Order of two Bloch levels at X in a face-centred cubic lattice with space group F432

A particle in the infinite continuum has H = −∇² + V, with

V = 4 C₁ − 0.8 C₂ − 0.5 C₃
C₁ = cos x cos y cos z
C₂ = cos(2x + 2y) + cos(2x − 2y) + cyclic
C₃ = sin 5x sin 3y sin z − sin 5x sin y sin 3z + cyclic

Lengths are in units of a/2π and energies of (2πħ/a)²/2m, for a cube of side a. Reciprocal vectors G = (h, j, l) have integer entries that are all even or all odd, and |G|² = h² + j² + l².

At Bloch vector k = (1, 0, 0), sector A is odd under (x, y, z) → (−x, −y, z) and (−x, −z, −y). Sector B is even under (−x, −y, z) and (−x, −z, −y). Bound their lowest levels, E_A and E_B, and Δ = E_B − E_A. “+ cyclic” adds the two images, under x → y → z → x, of all the terms before it in its sum.

Bounds are rounded outwards (lower ones down, upper ones up), and each term in a sum's upper bound is rounded up. Percentages, and bounds on Δ for this V, come from the printed numbers.

Term by term V ≥ −(4×1 + 0.8×6 + 0.5×6) = −11.8, and subdividing the cell proves V ≥ v = −8.81.

Sector A has symmetrized waves of kinetic energy 1, 5, 6, …, of which eleven are needed.

function | kinetic energy t | mean square
f₁ = sin x | 1 | 1/2
f₂ = sin x cos 2y + sin x cos 2z | 5 | 1/2
f₃ = sin 2x cos y cos z | 6 | 1/8
f₄ = sin x cos 2y cos 2z | 9 | 1/8
f₅ = sin 3x cos 2y + sin 3x cos 2z | 13 | 1/2
f₆ = cos 4x sin 3y sin z − cos 4x sin y sin 3z | 26 | 1/4
f₇ = cos 2x sin 5y sin z − cos 2x sin y sin 5z | 30 | 1/4
f₈ = sin 5y sin 3z − sin 3y sin 5z | 34 | 1/2
f₉ = cos 2x sin 5y sin 3z − cos 2x sin 3y sin 5z | 38 | 1/4
f₁₀ = cos 4x sin 5y sin z − cos 4x sin y sin 5z | 42 | 1/4
f₁₁ = cos 6x sin 3y sin z − cos 6x sin y sin 3z | 46 | 1/4

C₁f₁ = (1/2) f₃
C₂f₁ = −f₂ + 2 f₄ + f₅
C₃f₁ = (1/2) f₆ − (1/2) f₇ + (1/2) f₈ − (1/2) f₉ + (1/2) f₁₀ − (1/2) f₁₁
Vf₁ = 0.8 f₂ + 2 f₃ − 1.6 f₄ − 0.8 f₅ − 0.25 f₆ + 0.25 f₇ − 0.25 f₈ + 0.25 f₉ − 0.25 f₁₀ + 0.25 f₁₁

So f₁ has energy θ = 1, and squared couplings (after normalization) w₂ = 0.8² = 0.64, w₃ = 2²/4 = 1, w₄ = 1.6²/4 = 0.64, w₅ = 0.8² = 0.64, w₆ = 0.25²/2 = 0.03125, w₇ = 0.25²/2 = 0.03125, w₈ = 0.25² = 0.0625, w₉ = 0.25²/2 = 0.03125, w₁₀ = 0.25²/2 = 0.03125 and w₁₁ = 0.25²/2 = 0.03125. Orthogonal to f₁, H ≥ t + v ≥ 5 − 8.81 = −3.81. By the Schur complement, any E below −3.81 with Σ w/(t + v − E) ≤ θ − E is a lower bound. At E = −3.98 the sum is 0.64/0.17 + 1/1.17 + 0.64/4.17 + 0.64/8.17 + 0.03125/21.17 + 0.03125/25.17 + 0.0625/29.17 + 0.03125/33.17 + 0.03125/37.17 + 0.03125/41.17 ≤ 3.765 + 0.855 + 0.154 + 0.079 + 0.002 + 0.002 + 0.003 + 0.001 + 0.001 + 0.001 = 4.863, and θ − E = 4.98, so E_A ≥ −3.98. Temple's inequality gives nothing from f₁, since −3.81, the bound on the sector's second level, doesn't exceed θ. V averages −0.4 in f₃, so f₁ + u f₃ has energy (1 + u + 1.4 u²)/(1 + 0.25 u²), and u = −0.42 gives E_A ≤ 0.80.

Sector B starts at t = 1, 2, 5, …, of which eleven are needed.

function | t | mean square
g₁ = cos x | 1 | 1/2
g₂ = cos y cos z | 2 | 1/4
g₃ = cos x cos 2y + cos x cos 2z | 5 | 1/2
g₄ = cos 2x cos y cos z | 6 | 1/8
g₅ = cos x cos 2y cos 2z | 9 | 1/8
g₆ = cos 3x cos 2y + cos 3x cos 2z | 13 | 1/2
g₇ = sin 4x sin 3y sin z − sin 4x sin y sin 3z | 26 | 1/4
g₈ = sin 2x sin 5y sin z − sin 2x sin y sin 5z | 30 | 1/4
g₉ = sin 2x sin 5y sin 3z − sin 2x sin 3y sin 5z | 38 | 1/4
g₁₀ = sin 4x sin 5y sin z − sin 4x sin y sin 5z | 42 | 1/4
g₁₁ = sin 6x sin 3y sin z − sin 6x sin y sin 3z | 46 | 1/4

C₁g₁ = (1/2) g₂ + (1/2) g₄
C₂g₁ = g₃ + 2 g₅ + g₆
C₃g₁ = (1/2) g₇ − (1/2) g₈ + (1/2) g₉ − (1/2) g₁₀ + (1/2) g₁₁
Vg₁ = 2 g₂ − 0.8 g₃ + 2 g₄ − 1.6 g₅ − 0.8 g₆ − 0.25 g₇ + 0.25 g₈ − 0.25 g₉ + 0.25 g₁₀ − 0.25 g₁₁

Here θ = 1, and w₂ = 2²/2 = 2, w₃ = 0.8² = 0.64, w₄ = 2²/4 = 1, w₅ = 1.6²/4 = 0.64, w₆ = 0.8² = 0.64, w₇ = 0.25²/2 = 0.03125, w₈ = 0.25²/2 = 0.03125, w₉ = 0.25²/2 = 0.03125, w₁₀ = 0.25²/2 = 0.03125 and w₁₁ = 0.25²/2 = 0.03125. E must stay below 2 − 8.81 = −6.81. At E = −7.08 the sum is 2/0.27 + 0.64/3.27 + 1/4.27 + 0.64/7.27 + 0.64/11.27 + 0.03125/24.27 + 0.03125/28.27 + 0.03125/36.27 + 0.03125/40.27 + 0.03125/44.27 ≤ 7.408 + 0.196 + 0.235 + 0.089 + 0.057 + 0.002 + 0.002 + 0.001 + 0.001 + 0.001 = 7.992, and θ − E = 8.08, so E_B ≥ −7.08. Temple fails, as −6.81 ≤ θ. V averages −0.4 in g₂, so g₁ + u g₂ has energy (1 + 2 u + 0.8 u²)/(1 + 0.5 u²), and u = −1.1 gives E_B ≤ −0.14.

So far −7.88 ≤ Δ ≤ 3.84, which leaves the order open. Now let P project on a sector's n functions of least kinetic energy, listed above or not. Ritz's upper bound ignores the rest. Schur's lower bound keeps the couplings to them, but lowers V to −8.81 among them. Aronszajn's lowers W = V + 8.81 ≥ 0 to WP(PWP)⁻¹PW, and also bounds the second level, which Temple's inequality needs.

sector | n | Ritz (upper) | Schur | Aronszajn | Temple | (upper − best lower)/splitting | time
A | 1 | 1.00 | −3.98 | −3.88 | no bound | 239% | 3 ms
A | 3 | 0.69 | −0.73 | −0.59 | no bound | 63% | 4 ms
A | 7 | 0.478 | 0.445 | 0.447 | 0.306 | 1.5% | 5 ms
A | 17 | 0.4664 | 0.4564 | 0.4565 | 0.3803 | 0.48% | 7 ms
A | 39 | 0.45984 | 0.45898 | 0.45899 | 0.44767 | 0.042% | 13 ms
A | 88 | 0.4591562 | 0.4591519 | 0.4591519 | 0.4590361 | 0.00021% | 34 ms
B | 1 | 1.00 | −7.08 | −6.84 | no bound | 383% | 3 ms
B | 3 | −0.62 | −3.98 | −3.45 | no bound | 138% | 4 ms
B | 7 | −1.38 | −1.76 | −1.71 | −2.13 | 16% | 5 ms
B | 16 | −1.572 | −1.592 | −1.590 | −1.660 | 0.88% | 7 ms
B | 39 | −1.58555 | −1.58607 | −1.58606 | −1.59057 | 0.025% | 14 ms
B | 86 | −1.5859710 | −1.5859739 | −1.5859739 | −1.5860235 | 0.00014% | 31 ms

Hence −2.0451301 ≤ Δ ≤ −2.0451229, and B is lower. Among all the levels at this k (uncertified), E_A is band 2 and E_B is band 1.

First-order perturbation theory gives Δ = 0, missing the splitting. Second order gives 1 − 0.64/4 − 1/5 − 0.64/8 − 0.64/12 − 0.03125/25 − 0.03125/29 − 0.0625/33 − 0.03125/37 − 0.03125/41 − 0.03125/45 ≈ 0.500 for A, which is provably too high, by about 2.0% of |Δ|. For B it gives 1 − 2/1 − 0.64/4 − 1/5 − 0.64/8 − 0.64/12 − 0.03125/25 − 0.03125/29 − 0.03125/37 − 0.03125/41 − 0.03125/45 ≈ −1.498, which is provably too high, by about 4.3% of |Δ|.

By Hellmann–Feynman, ⟨C⟩ is a level's slope in that term's amplitude. Every term has mean 0 in f₁ and g₁. The means in the converged states are uncertified, and the last column is proved.

term | mean in state A | in state B | Δ without the term
C₁ | −0.09 | −0.66 | [0.00233, 0.00234]
C₂ | 0.92 | 2.12 | [−1.11, −1.10]
C₃ | 0.02 | 0.003 | [−2.05, −2.04]

Removing C₁ reverses the order.